Contact forces on a line: energy bounds for AAB, AAC and AABC with masses 1 : 4 : 4

Particles on a continuous line, at zero total momentum, have H = Σpᵢ²/2mᵢ − Σgᵢⱼ δ(xᵢ − xⱼ), with ħ = 1, masses m_A = 1, m_B = 4 and m_C = 4, and couplings g_AA = −1, g_AB = 4, g_AC = 2 and g_BC = 1. Like particles are bosons. Bound the bottom E of the spectrum of AAB, AAC and AABC, and test its stability.

Bounds given as decimals are rounded outwards (lower ones down, upper ones up), and decimal values of ε down. Percentages come from the printed numbers.

Pairs. If the kinetic energy is shared out as Σaᵢⱼpᵢⱼ², with pᵢⱼ conjugate to xᵢ − xⱼ, each attractive pair contributes at least −g²/4a. With μ the reduced mass, the naive a = 1/[2μ(N − 1)], for N particles, drops the pairs' overall motion, and Hall and Post's a = (mᵢ + mⱼ)/(2μΣm) does not. Their optimized version also mixes spectators' momenta into each pᵢⱼ (particles are numbered alphabetically). Percentages are gaps to the best upper bound, relative to its size.
For AAB, the attractive pairs AB get a = 5/16 and E ≥ 2 × (−64/5) = −128/5 (127%), or a = 25/48 and E ≥ 2 × (−192/25) = −384/25 (36%). With p₁₃ = (p₁ − p₃)/2 − (75/188)p₂, the shares can be a = 0.6186, rounded down, and E ≥ −12.94 (15%).
For AAC, the attractive pairs AC get a = 5/16 and E ≥ 2 × (−16/5) = −32/5 (156%), or a = 25/48 and E ≥ 2 × (−48/25) = −96/25 (54%). With p₁₃ = (p₁ − p₃)/2 − (75/188)p₂, the shares can be a = 0.61863, rounded down, and E ≥ −3.233 (29%).
For AABC, the attractive pairs AB, AC and BC get a = (5/24, 5/24, 1/12) and E ≥ 2 × (−96/5) + 2 × (−24/5) − 3 = −51 (144%), or a = (5/16, 5/16, 1/5) and E ≥ 2 × (−64/5) + 2 × (−16/5) − 5/4 = −133/4 (59%). With p₁₃ = (p₁ − p₃)/2 − (5/14)p₂ − (1/4)p₄, p₁₄ = (p₁ − p₄)/2 − (7/34)p₂ − (2/17)p₃ and p₃₄ = (p₃ − p₄)/2 + (3/20)(p₁ + p₂), the shares can be a = (0.4957, 0.2705, 0.1089), rounded down, and E ≥ −25.83 (24%).

Orderings. Cut space into the orderings of the particles, and split each contact's g into shares y and y′ for the two orderings that meet there. In one ordering, give the particles numbers u that step up by y from left to right. Completing the squares |∂ᵢΨ + 2mᵢuᵢΨ|², with Σmu shifted to 0, absorbs those shares and leaves the energy ε = −2[Σmu² − (Σmu)²/Σm], so E ≥ min ε. One choice is y = g/2. Another is Barta's, 2mᵢuᵢ = −∂ᵢ ln ψ for ψ = exp(−Σκᵢⱼ|xᵢ − xⱼ|) with κ = μg, and then ε is ψ's local energy. Mirror images are counted together.
For AAB, κ = −1/2 (AA) and 16/5 (AB).
ordering | ε for y = g/2 | 2mu from ψ | its ε
AAB | −101/12 | −27/10, −37/10, 32/5 | −15.61
ABA | −16 | −27/10, 0, 27/10 | −7.29
Halving is limited by ABA, where u = (0, 2, 4) and E ≥ −2[32 − 12²/6] = −16 (42%). Barta's choice is limited by AAB, and gives E ≥ −15.61 (38%).
For AAC, κ = −1/2 (AA) and 8/5 (AC).
ordering | ε for y = g/2 | 2mu from ψ | its ε
AAC | −7/4 | −11/10, −21/10, 16/5 | −4.090
ACA | −4 | −11/10, 0, 11/10 | −1.210
Halving is limited by ACA, where u = (0, 1, 2) and E ≥ −2[8 − 6²/6] = −4 (60%). Barta's choice is limited by AAC, and gives E ≥ −4.090 (64%).
For AABC, κ = −1/2 (AA), 16/5 (AB), 8/5 (AC) and 2 (BC).
ordering | ε for y = g/2 | 2mu from ψ | its ε
AABC | −281/20 | −43/10, −53/10, 22/5, 26/5 | −29.09
AACB | −89/20 | −43/10, −53/10, 6/5, 42/5 | −32.29
ABAC | −296/5 | −43/10, −2, 11/10, 26/5 | −13.73
ABCA | −281/20 | −43/10, −2, 2, 43/10 | −19.49
ACAB | −236/5 | −43/10, −2, −21/10, 42/5 | −20.77
BAAC | −521/20 | −42/5, 21/10, 11/10, 26/5 | −15.01
Halving is limited by ABAC, where u = (0, 2, 4, 5) and E ≥ −2[132 − 32²/10] = −296/5 (184%). Barta's choice is limited by AACB, and gives E ≥ −32.29 (55%).

Best shares. Maximizing min ε, with y + y′ ≥ g at each contact, is a convex problem, whose solution is rounded here. The last column compares its multipliers with the orderings' probabilities in the best one-term trial state, each rounded so that they add up to 1. For AAB:
ordering | y | ε | probability
AAB | −0.5, 2.3 | −11.46 | 0.553 / 0.496
ABA | 1.7, 1.7 | −11.56 | 0.447 / 0.504
So E ≥ −11.56, and with six decimals in y, E ≥ −11.51 (1.9%, 0.05 s).
For AAC:
ordering | y | ε | probability
AAC | −0.5, 1.19 | −2.607 | 0.563 / 0.464
ACA | 0.81, 0.81 | −2.625 | 0.437 / 0.536
So E ≥ −2.625, and with six decimals in y, E ≥ −2.615 (4.6%, 0.01 s).
For AABC:
ordering | y | ε | probability
AABC | −0.5, 2.65, 0.27 | −21.11 | 0.185 / 0.164
AACB | −0.5, 2.31, 0.73 | −21.20 | 0.141 / 0.113
ABAC | 1.81, 1.35, 0.1 | −21.32 | 0.168 / 0.202
ABCA | 2.09, 0.5, 1.9 | −21.19 | 0.283 / 0.282
ACAB | 1.53, −0.31, 1.91 | −21.20 | 0.144 / 0.139
BAAC | 2.19, −0.5, 0.47 | −21.28 | 0.079 / 0.100
So E ≥ −21.32, and with six decimals in y, E ≥ −21.21 (1.7%, 0.03 s).

Upper bounds. The state exp(−Σ c × gap between neighbours) is continuous if each rate c depends only on the two groups that the gap separates, and an ordering then has weight Π1/c, as does its mirror image.
For AAB, ψ has c = 27/10 (A|AB) and 32/5 (B|AA), and the weighted mean of its unrounded ε gives E ≤ −11.09. Rates (3, 6.1) give −11.25, and a sum of six such terms gives −11.29 (0.2 s).
For AAC, ψ has c = 11/10 (A|AC) and 16/5 (C|AA), and the weighted mean of its unrounded ε gives E ≤ −143/60. Rates (1.3, 3) give −2.476, and a sum of six such terms gives −2.499 (0.3 s).
For AABC, ψ has c = 43/10 (A|ABC), 42/5 (B|AAC), 26/5 (C|AAB), 48/5 (AA|BC) and 63/10 (AB|AC), and the weighted mean of its unrounded ε gives E ≤ −20.45. Rates (4.3, 8.7, 6, 8.9, 7.2) give −20.76, and a sum of six such terms gives −20.86 (1.6 s).

Result. The same method bounds the fragments, whose energies are the break-up thresholds. For AAB, −11.51 ≤ E ≤ −11.29. The thresholds obey E(AB) ≥ −32/5 and E(AA) ≥ 0, so AAB is stable by at least 4.8. For AAC, −2.615 ≤ E ≤ −2.499. The thresholds obey E(AC) ≥ −8/5 and E(AA) ≥ 0, so AAC is stable by at least 0.89. For AABC, −21.21 ≤ E ≤ −20.86. The thresholds obey E(ABC) ≥ −11.71, E(AAB) ≥ −11.51, E(AC) + E(AB) ≥ −8.00 and E(AAC) ≥ −2.62, and the rest are no lower than the last, so AABC is stable by at least 9.1.